Eleven impenetrable particles of unequal masses

Point particles of masses 2, 2, 3, 2, 3, 3, 2, 2, 3, 3 and 3 keep that order in a hard box of length 1. H = −Σ(1/mᵢ)∂ᵢ², and ψ vanishes at every contact, so this is a billiard in an 11-simplex. Bound its ground energy E, in units of π².

Bounds are rounded outwards (lower ones down, upper ones up). Percentages come from the printed bounds.

Equal masses m are free fermions with E = 506/m, and adding mass lowers E, so 506/3 ≤ E ≤ 253.

Let s₀, …, s₁₁ be the gaps. Their product φ is positive, and its local energy Hφ/φ, whose minimum is a lower bound (Barta), is 1/(s₀s₁) + 1/(s₁s₂) + 2/(3s₂s₃) + 1/(s₃s₄) + 2/(3s₄s₅) + 2/(3s₅s₆) + 1/(s₆s₇) + 1/(s₇s₈) + 2/(3s₈s₉) + 2/(3s₉s₁₀) + 2/(3s₁₀s₁₁). Apply AM–GM with the weights (8, 6, 5, 7, 5, 5, 6, 6, 5, 5, 7)/65. The resulting monomial is least at s = (8, 14, 11, 12, 12, 10, 11, 12, 11, 10, 12, 7)/130, so π²E ≥ 8×65³/(7⁷·8⁸·10²⁰·11³³·12⁶⁶·14²¹·15²⁵·16⁸·21⁷)^(1/65), or E ≥ 125.8.

Dropping the kinetic energy of every (k + 1)-th particle turns it into a wall that may stand anywhere. A block between walls costs e/length², and by Hölder the blocks together cost at least (Σ∛e)³. Unequal blocks are triangles and tetrahedra, certified by finite elements. Their e and all cube roots are rounded down.

k | frozen particles | blocks' masses and e | cost
1 | 1, 3, 5, 7, 9, 11 | (2) 1/2; (2) 1/2; (3) 1/3; (2) 1/2; (3) 1/3 | (0.793 + 0.793 + 0.693 + 0.793 + 0.693)³ ≥ 53.36
1 | 2, 4, 6, 8, 10 | (2) 1/2; (3) 1/3; (3) 1/3; (2) 1/2; (3) 1/3; (3) 1/3 | (0.793 + 0.693 + 0.693 + 0.793 + 0.693 + 0.693)³ ≥ 82.76
2 | 1, 4, 7, 10 | (2, 3) 2.062; (3, 3) 5/3; (2, 3) 2.062; (3) 1/3 | (1.272 + 1.185 + 1.272 + 0.693)³ ≥ 86.46
2 | 2, 5, 8, 11 | (2) 1/2; (3, 2) 2.062; (3, 2) 2.062; (3, 3) 5/3 | (0.793 + 1.272 + 1.272 + 1.185)³ ≥ 92.46
2 | 3, 6, 9 | (2, 2) 5/2; (2, 3) 2.062; (2, 2) 5/2; (3, 3) 5/3 | (1.357 + 1.272 + 1.357 + 1.185)³ ≥ 138.2
3 | 1, 5, 9 | (2, 3, 2) 6.265; (3, 2, 2) 6.125; (3, 3) 5/3 | (1.843 + 1.829 + 1.185)³ ≥ 114.5
3 | 2, 6, 10 | (2) 1/2; (3, 2, 3) 5.325; (2, 2, 3) 6.125; (3) 1/3 | (0.793 + 1.746 + 1.829 + 0.693)³ ≥ 129.6
3 | 3, 7, 11 | (2, 2) 5/2; (2, 3, 3) 5.427; (2, 3, 3) 5.427 | (1.357 + 1.757 + 1.757)³ ≥ 115.5
3 | 4, 8 | (2, 2, 3) 6.125; (3, 3, 2) 5.427; (3, 3, 3) 14/3 | (1.829 + 1.757 + 1.671)³ ≥ 145.2

Each particle moves in k of its k + 1 rows, so E ≥ 53.36 + 82.76 ≥ 136.1, E ≥ (86.46 + 92.46 + 138.2)/2 ≥ 158.5 and E ≥ (114.5 + 129.6 + 115.5 + 145.2)/3 ≥ 168.2. From above, try Πsᵃ, with a power a for each gap.

gap | adjacent Σ1/m | a | Σ(1/m)/(2a − 1) | mean s
s₀ | 1/2 | 5/4 | 1/3 | 3.5/48 = 0.073
s₁ | 1/2 + 1/2 = 1 | 7/4 | 2/5 | 4.5/48 = 0.094
s₂ | 1/2 + 1/3 = 5/6 | 3/2 | 5/12 | 4/48 = 0.083
s₃ | 1/3 + 1/2 = 5/6 | 3/2 | 5/12 | 4/48 = 0.083
s₄ | 1/2 + 1/3 = 5/6 | 3/2 | 5/12 | 4/48 = 0.083
s₅ | 1/3 + 1/3 = 2/3 | 3/2 | 1/3 | 4/48 = 0.083
s₆ | 1/3 + 1/2 = 5/6 | 3/2 | 5/12 | 4/48 = 0.083
s₇ | 1/2 + 1/2 = 1 | 7/4 | 2/5 | 4.5/48 = 0.094
s₈ | 1/2 + 1/3 = 5/6 | 3/2 | 5/12 | 4/48 = 0.083
s₉ | 1/3 + 1/3 = 2/3 | 3/2 | 1/3 | 4/48 = 0.083
s₁₀ | 1/3 + 1/3 = 2/3 | 3/2 | 1/3 | 4/48 = 0.083
s₁₁ | 1/3 | 5/4 | 2/9 | 3.5/48 = 0.073

With Σ(2a + 1) = 48 and the fourth column's sum, Dirichlet's integral gives π²E ≤ 47×46×(799/180)/4. A polynomial factor improves on it:

degree | terms | E ≤ | excess over 168.6 | time
0 | 1 | 243.1 | 44% | 9 ms
1 | 12 | 241.1 | 43% | 10 ms
2 | 78 | 224.8 | 33% | 30 ms
3 | 364 | 220.3 | 31% | 0.4 s

So 168.6 ≤ E ≤ 220.3, where the lower bound is the equal-mass one, which no later step beats. The last trial state has the mean gaps (0.073, 0.093, 0.087, 0.087, 0.087, 0.082, 0.087, 0.093, 0.086, 0.081, 0.080, 0.064).